Cutting a C₁₈H₁₄ hydrocarbon with three hexagons into fragments: lower bounds in the Hubbard model

The molecule is C₁₈H₁₄, with the SMILES C=Cc1cccc2cc3c(C=C)cccc3cc12. Its 18 carbons, numbered in that order, have one π orbital each, and the 20 bonds are 1–2–…–12, 13–14–15–16–17–18, 3–18, 7–18, 9–16 and 10–13. The Hamiltonian is H = −t Σ hᵢⱼ + U Σ nᵢ↑nᵢ↓, where hᵢⱼ = Σσ (c†ᵢσ cⱼσ + h.c.) hops along a bond. Here t = 1 and U = 4, so energies are in units of t.

We bound E₀, the lowest energy of this finite lattice model with 18 π electrons, using interacting pieces of at most six atoms.

Bounds are rounded outwards (lower ones down, upper ones up, after a tiny safety margin that can shift even round values), unless marked “about”. Gaps and percentages come from the printed numbers.

From above, the best determinant found, which breaks spin symmetry with |n↑ − n↓| up to 0.87, gives −9.226 and a matrix-product state of bond dimension 200 gives E₀ ≤ −11.317, with a hopping energy of −19.3. For a lower bound, put xᵢ = nᵢ − 1 and qᵢ = xᵢ²/2. Since Σxᵢ = 0, the on-site terms equal 4Σqᵢ. If H is cut into pieces, E₀ is at least the sum of their lowest eigenvalues, each taken over all electron numbers N and spins S (Anderson's bound).

Start with the hexagons with linking pieces. A linking piece is a bond that those rings miss, with its neighbours if that makes at most six. Each term is shared equally among those of the five pieces that contain it. Like pieces share a row.

piece | how many | N, S | energy ≥
−(h₁₂ + h₂₃) − (1/2)(h₃₄ + h₃,₁₈) + 4(q₁ + q₂) + 2(q₃ + q₄) + (4/3)q₁₈ | 2 | 5, 1/2 | −1.896
−(1/2)(h₃₄ + h₃,₁₈ + h₇,₁₈) − (h₄₅ + h₅₆ + h₆₇) + 2(q₃ + q₄ + q₇) + 4(q₅ + q₆) + (4/3)q₁₈ | 2 | 6, 0 | −3.152
−(h₇₈ + h₈₉ + h₁₆,₁₇ + h₁₇,₁₈) − (1/2)(h₇,₁₈ + h₉,₁₆) + 2(q₇ + q₁₆) + 4(q₈ + q₁₇) + (4/3)(q₉ + q₁₈) | 1 | 6, 0 | −3.830

So E₀ ≥ −2×1.896 − 2×3.152 − 3.830 = −13.926. The pieces' ground states disagree: ⟨h₃,₁₈⟩ is 1.05 in {1, 2, 3, 4, 18} but 1.38 in {3, 4, 5, 6, 7, 18} (the symmetry-averaged trial state has 0.81), and ⟨q₉⟩ is 0.069 in {9, 10, 11, 12, 13} but 0.158 in {7, 8, 9, 16, 17, 18} (the trial state has 0.134). Moving a little of a term to the piece where it contributes the higher energy raises the sum.

The next table tunes the shares, then adds a free-electron piece that spans the whole graph (its minimum is −Σ|one-electron levels|), and then lets overlapping pieces trade terms Sᵢ·Sⱼ, xᵢxⱼ and longer hops that cancel in the sum. A piece that lies inside a larger one is dropped.

pieces | how many | atoms in each | equal | tuned | free piece | trades | gap/hopping energy | seconds
bonds | 20 | 2 | −26.05 | −25.87 | −19.63 | −19.63 | 43% | 1.8
stars (an atom and its neighbours) | 16 | 3–4 | −15.59 | −13.54 | −13.54 | −13.43 | 11% | 3.6
connected triples | 28 | 3 | −17.34 | −15.58 | −15.28 | −15.24 | 20% | 5.7
hexagons with linking pieces | 5 | 5–6 | −13.93 | −13.55 | −13.51 | −13.33 | 10% | 8.4
connected sets of four | 46 | 4 | −17.26 | −13.30 | −13.30 | −12.92 | 8.3% | 26
bonds with all their neighbours | 18 | 4–6 | −15.42 | −12.90 | −12.90 | −12.47 | 6.0% | 38

For the bonds with all their neighbours, the three steps remove 61%, 0% and 10% of the equal shares' gap. The connected sets of four end above the hexagons with linking pieces, although the latter have up to six atoms. Without the free piece, the tuned bonds do worse than simply dropping U, which gives about −24.22.

Here is a whole certificate on the bonds with all their neighbours, with the shares from the column “tuned” rounded. Two pieces are left with no terms. Copies are images under the twofold symmetry of H. A piece's slack is its mean in the symmetry-averaged trial state less its bound.

piece | copies | N, S | energy ≥ | slack
−h₁₂ − 0.9h₂₃ − 0.4h₃₄ − 0.3h₃,₁₈ + 4q₁ + 3.95q₂ + 2.65q₃ + 0.4q₄ − 0.05q₁₈ | 2 | 5, 1/2 | −1.643 | 0.100
−0.05(h₃₄ + h₄₅) + 0.2q₃ + 0.25q₄ + 0.05q₅ | 2 | 3, 1/2 | −0.068 | 0.024
−0.1h₂₃ − 0.2(h₃₄ + h₇,₁₈) − 0.45h₃,₁₈ − 0.35h₁₇,₁₈ + 0.05q₂ + 1.4q₃ + 0.15q₄ − 0.05q₇ + 0.5q₁₇ + 1.95q₁₈ | 2 | 5, 1/2 or 7, 1/2 | −0.800 | 0.136
−0.35h₃₄ − 0.95h₄₅ − 0.7h₅₆ − 0.35q₃ + 3.2q₄ + 3.7q₅ + 1.2q₆ | 2 | 4, 0 | −1.397 | 0.160
0.05(q₇ + q₁₈) | 2 | 2, 0 or 2, 1 | −0.001 | 0.014
−0.25(h₃,₁₈ + h₇,₁₈) − 0.1h₁₆,₁₇ − 0.5h₁₇,₁₈ + 0.1q₃ + 0.05q₇ + 1.4q₁₇ + 2.05q₁₈ | 2 | 5, 1/2 | −0.689 | 0.121
−0.3h₅₆ − 0.7h₆₇ − 0.45h₇₈ − 0.35h₇,₁₈ + 0.25q₅ + 2.55q₆ + 2.45q₇ + 0.55q₈ − 0.05q₁₈ | 2 | 5, 1/2 | −1.168 | 0.165
−0.3h₆₇ − 0.45h₇₈ − 0.2h₇,₁₈ − 0.15h₈₉ + 0.25q₆ + 1.5q₇ + 1.55q₈ + 0.05q₉ | 2 | 5, 1/2 | −0.731 | 0.118

So E₀ ≥ −2×1.643 − 2×0.068 − 2×0.800 − 2×1.397 − 2×0.001 − 2×0.689 − 2×1.168 − 2×0.731 = −12.994. The slacks of all copies add up to 1.676, which is this certificate's gap up to rounding, and 20% of that lies in the piece on {5, 6, 7, 8, 18} and its image. The best entry in the table of all the cuts gives −12.47 ≤ E₀ ≤ −11.317.